Blume–Capel model on the Shastry–Sutherland lattice, with J₁, J₂, J₃, J₅ and D

The infinite Shastry–Sutherland lattice has sites (1,−2), (−2,−1), (2,1), (−1,2), repeated with periods (6,0) and (0,6), with metric R² = x² + y². Each site has a spin S = 0 or ±1, and H = Σ J SᵢSⱼ + Σ D Sᵢ², counting each pair once, with couplings labelled by symmetry class.

class | R² | example | pairs per site
1 | 8 | (4,−1) to (2,1) | 1/2
2 | 10 | (2,1) to (−1,2) | 2
3 | 20 | (−2,−1) to (2,1) | 1
5 | 34 | (1,−2) to (−4,1) | 2

Bound the ground-state energy per site, E₀, for (J₁, J₂, J₃, J₅, D) = (−12, −2, 1, 4, 6), (8, −5, 1, 3, 3), (8, 5, −1, −3, 2) and (6, −4, 6, 4, 9).

With spatial averages Q = ⟨S²⟩ and C = ⟨SᵢSⱼ⟩, the energy per site is E = (1/2)J₁C₁ + 2J₂C₂ + J₃C₃ + 2J₅C₅ + DQ. An inequality that holds in every state of a small cluster can be averaged over all the cluster's symmetry images. That makes it a linear constraint on these moments in any configuration, periodic or not. Below, a, b, c, … are the values on a cluster's sites, in order, and brackets give the classes of their pairs. Each step adds a constraint that the last optimum violates, and minimizes E again. The steps were picked from a wider search, with the final certificate known.

For (−12, −2, 1, 4, 6), E = 6Q − 6C₁ − 4C₂ + C₃ + 8C₅. Term by term, E ≥ −19 at the moments (Q, C₁, C₂, C₃, C₅) = (0, 1, 1, −1, −1).
On the pair a (4,−1), b (2,1) [in class 1], the integer N = a−b has ⟨N⟩ = 0 and ⟨N²⟩ = 2Q − 2C₁, so N(N−1) ≥ 0 gives L₁ = Q − C₁ ≥ 0. It was −1 at the last optimum; now linear programming gives E ≥ −13 at (0, 0, 1, −1, −1).
On (2,1), (−1,2) [in class 2], (a−b)(a−b−1) ≥ 0 gives L₂ = Q − C₂ ≥ 0. It was −1, but (1, 1, 1, −1, −1) still reaches −13.
On the triangle a (4,−1), b (2,1), c (−1,2) [ab in class 1; bc in 2; ac in 5], (2b−a−c)(2b−a−c−1) ≥ 0 gives L₃ = 3Q − 2C₁ − 2C₂ + C₅ ≥ 0. It was −2; now E ≥ −9 at (1, 1, 0, −1, −1).
On the sites of L₃, (3b−2a−c)(3b−2a−c−1) ≥ 0 gives L₄ = 7Q − 6C₁ − 3C₂ + 2C₅ ≥ 0. It was −1; now E ≥ −25/3 at (1, 2/3, 1/3, −1, −1).
On the sites of L₃, a² + c² − ab + 2ac − bc ≥ 0 in all 3³ states, so L₅ = 2Q − C₁ − C₂ + 2C₅ ≥ 0. It was −1; now E ≥ −5 at (1, 1, 0, −1, −1/2).
On (−2,−1), (2,1), (1,4) [bc in 2; ab in 3; ac in 5], ab + ac + bc ≥ −1 in all 3³ states, so L₆ = 1 + C₂ + C₃ + C₅ ≥ 0. It was −1/2; now E ≥ −61/13 at (1, 11/13, 5/13, −1, −5/13).
On the sites of L₃, −ab + ac − bc ≥ −1 in all 3³ states, so L₇ = 1 − C₁ − C₂ + C₅ ≥ 0. It was −8/13; now E ≥ −10/3 at (2/3, 2/3, 0, −2/3, −1/3).
On the sites of L₃, a² + b² − 2ab + ac − bc ≥ 0 in all 3³ states, so L₈ = 2Q − 2C₁ − C₂ + C₅ ≥ 0. It was −1/3; now E ≥ −3 at (2/3, 1/3, 1/3, −1, −1/3).
The certificate is E + 3 = 2L₅ + L₆ + 2L₇ + L₈, in which no term is negative. From above, a search of periodic cells suggests S = −1 where x ≡ 1 mod 2; otherwise S = +1 (4-site cell). Per cell SᵢSⱼ sums to 2 over 2, −8 over 8, 4 over 4 and −8 over 8 pairs, and the moments are (1, 1, −1, 1, −1), so E₀ = −3.
Relative to the ordering energy (a uniformly random configuration’s energy minus this one’s), 4 + 3 = 7, the gap went 229%, 143%, 143%, 86%, 76%, 29%, 24%, 4.8%, 0, and dropping one constraint reopens it to 38% (L₅), 29% (L₆), 14% (L₇) or 4.8% (L₈).

For (8, −5, 1, 3, 3), E = 3Q + 4C₁ − 10C₂ + C₃ + 6C₅. With L₁ to L₈, E ≥ −18 at (1, −1, 1, −1, −1).
On (2,1), (−1,2), (1,4) [bc in 1; ab, ac in 2], (b+c−2a)(b+c−2a−1) ≥ 0 gives L₉ = 3Q + C₁ − 4C₂ ≥ 0. It was −2; now E ≥ −25/2 at (1, −1, 1/2, −1/2, −1).
On the sites of L₉, −ab − ac + bc ≥ −1 in all 3³ states, so L₁₀ = 1 + C₁ − 2C₂ ≥ 0. It was −1; now E ≥ −17/2 at (1/2, −1, 0, 0, −1).
On the sites of L₁, a² + b² + 2ab ≥ 0 in all 3² states, so L₁₁ = Q + C₁ ≥ 0. It was −1/2; now E ≥ −58/7 at (5/7, −5/7, 1/7, −1/7, −1).
On a (4,−1), b (2,1), c (−1,2), d (1,4) [ab, cd in 1; bc, bd in 2; ac, ad in 5], a² + c² + d² − ab + 2ac + 2ad − bc − bd + 2cd ≥ 0 in all 3⁴ states, so L₁₂ = 3Q + C₁ − 2C₂ + 4C₅ ≥ 0. It was −20/7; now E ≥ −6 at (1, 0, 1/2, −1, −1/2).
On (1,−2), (2,1), (−1,2) [ab, bc in 2; ac in 3], −ab + ac − bc ≥ −1 in all 3³ states, so L₁₃ = 1 − 2C₂ + C₃ ≥ 0. It was −1; now E ≥ −5 at (1, −2/3, 1/6, −2/3, −1/2).
The certificate is E + 5 = (5/2)L₁₀ + (3/2)L₁₂ + L₁₃ + (3/2)(1 − Q). Take S = −1 where y ≡ 1, 2, 4, 5 mod 12; otherwise S = +1 (8-site cell). Per cell SᵢSⱼ sums to 0 over 4, 8 over 16, 0 over 8 and −8 over 16 pairs, and the moments are (1, 0, 1/2, 0, −1/2), so E₀ = −5.
Relative to the ordering energy, 2 + 5 = 7, the gap went 186%, 107%, 50%, 47%, 14%, 0, and dropping one constraint reopens it to 36% (L₁₀), 47% (L₁₂) or 14% (L₁₃). The simpler choice of S = −1 where x ≡ 2 mod 3; otherwise S = +1 (4-site cell) has moments (1, −1, 0, −1, 0), so the certificate's nonzero term is L₁₂ = 2, and it lies (3/2)·2 = 3 above the lower bound.

For (8, 5, −1, −3, 2), E = 2Q + 4C₁ + 10C₂ − C₃ − 6C₅. With L₁ to L₁₃, E ≥ −19 at (1, −1, −1, 1, 1).
On (4,−1), (−1,2), (1,4) [bc in 1; ab, ac in 5], (b+c−2a)(b+c−2a−1) ≥ 0 gives L₁₄ = 3Q + C₁ − 4C₅ ≥ 0. It was −2; now E ≥ −16 at (1, −1, −1, 1, 1/2).
On the sites of L₆, (b+c−2a)(b+c−2a−1) ≥ 0 gives L₁₅ = 3Q + C₂ − 2C₃ − 2C₅ ≥ 0. It was −1; now E ≥ −31/2 at (1, −1, −1, 1/2, 1/2).
On the sites of L₉, ab + ac + bc ≥ −1 in all 3³ states, so L₁₆ = 1 + C₁ + 2C₂ ≥ 0. It was −2; now E ≥ −10 at (1, 1, −1, 0, 1).
On the sites of L₆, −ab − ac + bc ≥ −1 in all 3³ states, so L₁₇ = 1 + C₂ − C₃ − C₅ ≥ 0. It was −1; now E ≥ −9 at (1, 1, −1, −1, 1).
On the sites of L₁₂, b² + c² + d² − ab − ac − ad + 2bc + 2bd + 2cd ≥ 0 in all 3⁴ states, so L₁₈ = 3Q + C₁ + 4C₂ − 2C₅ ≥ 0. It was −2; now E ≥ −20/3 at (1, −1/3, −1/3, 0, 2/3).
On the sites of L₁₄, −ab − ac + bc ≥ −1 in all 3³ states, so L₁₉ = 1 + C₁ − 2C₅ ≥ 0. It was −2/3; now E ≥ −6 at (1, 0, −1/2, 0, 1/2).
The certificate is E + 6 = (3/2)L₁₆ + L₁₇ + (3/2)L₁₈ + L₁₉ + (5/2)(1 − Q). Take S = −1 where y ≡ 1, 4, 8, 11 mod 12; otherwise S = +1 (8-site cell). Per cell SᵢSⱼ sums to 0 over 4, −8 over 16, 0 over 8 and 8 over 16 pairs, which matches the optimum, so E₀ = −6.
Relative to the ordering energy, 4/3 + 6 = 22/3, the gap went 177%, 136%, 130%, 55%, 41%, 9.1%, 0, and dropping one constraint reopens it to 20% (L₁₆), 10% (L₁₇), 41% (L₁₈) or 9.1% (L₁₉). For general couplings the multipliers are (J₁ − J₃ + 2J₅)/2 on L₁₆, −J₃ on L₁₇, (2J₂ + 2J₃ − J₁ − 2J₅)/4 on L₁₈, (J₁ − 2J₂ − 2J₅)/4 on L₁₉ and (6J₂ + 6J₃ − 3J₁ − 6J₅ − 4D)/4 on (1 − Q). Varying D alone, the proof holds for D ≤ 9/2.

For (6, −4, 6, 4, 9), E = 9Q + 3C₁ − 8C₂ + 6C₃ + 8C₅. With L₁ to L₁₉, E ≥ −6 at (0, 0, 0, −1, 0).
On the sites of L₁₃, (2b−a−c)(2b−a−c−1) ≥ 0 gives L₂₀ = 3Q − 4C₂ + C₃ ≥ 0. It was −1; now E ≥ −92/19 at (7/19, −7/19, 1/19, −17/19, −3/19).
On the sites of L₁₄, b² + c² + ab + ac + 2bc ≥ 0 in all 3³ states, so L₂₁ = Q + C₁ + C₅ ≥ 0. It was −3/19; now E ≥ −130/29 at (11/29, −5/29, 2/29, −25/29, −6/29).
On the square a (1,−2), b (−2,−1), c (2,1), d (−1,2) [ab, ac, bd, cd in 2; ad, bc in 3], N = b+c−a−d has ⟨N⟩ = 0 and ⟨N²⟩ = 4Q − 8C₂ + 4C₃, so N(N−1) ≥ 0 gives L₂₂ = Q − 2C₂ + C₃ ≥ 0. It was −18/29; now E ≥ −2 at (3/16, 1/16, −3/16, −9/16, −1/4).
On a (1,−2), b (−2,−1), c (−4,1), d (2,1), e (−1,2), f (1,4), add these lines, whose means follow the arrows:
  2b² + a² + c² + d² + e² + f² → 7Q
  bc → C₁
  ce + df − 2(ab + ad + be + de) → −6C₂
  3bd + 2ae → 5C₃
  2(bf + cf) + ac → 5C₅
Over 3⁶ states the least sum is 0, so L₂₃ = 7Q + C₁ − 6C₂ + 5C₃ + 5C₅ ≥ 0. It was −25/16; now E ≥ −3/2 at (1, −1/2, 1/4, −1/2, −1/2).
On the sites of L₁₄, ab + ac + bc ≥ −1 in all 3³ states, so L₂₄ = 1 + C₁ + 2C₅ ≥ 0. It was −1/2; now E ≥ −1 at (2/3, −1/3, 1/6, −1/3, −1/3).
The certificate is E + 1 = L₂₁ + L₂₂ + L₂₃ + L₂₄. Take S = −1 where y ≡ 1, 2 mod 9; S = +1 for 7, 8; otherwise S = 0 (12-site cell). Per cell SᵢSⱼ sums to −2 over 6, 4 over 24, −4 over 12 and −8 over 24 pairs, which matches the optimum, so E₀ = −1.
Relative to the ordering energy, 6 + 1 = 7, the gap went 71%, 55%, 50%, 14%, 7.1%, 0, and dropping one constraint reopens it to 3.1% (L₂₁), 2.4% (L₂₂), 14% (L₂₃) or 7.1% (L₂₄). For general couplings the multipliers are (4J₅ + 2D − 2J₁ − 5J₂ − 7J₃)/15 on L₁₂, (8J₁ + 5J₂ − 2J₃ − 16J₅ + 7D)/15 on L₂₁, (J₁ − 5J₂ − J₃ − 2J₅ − D)/3 on L₂₂, (5J₂ + 4J₃ + 2J₅ + D − J₁)/15 on L₂₃ and (J₁ − 2J₂ + 2J₃ + 4J₅ − 4D)/6 on L₂₄. Varying D alone, the proof holds for 9 ≤ D ≤ 21/2. Above 21/2 the structure is beaten by S = 0 everywhere, with moments (0, 0, 0, 0, 0).

The searches whose results were kept took 0.3 s.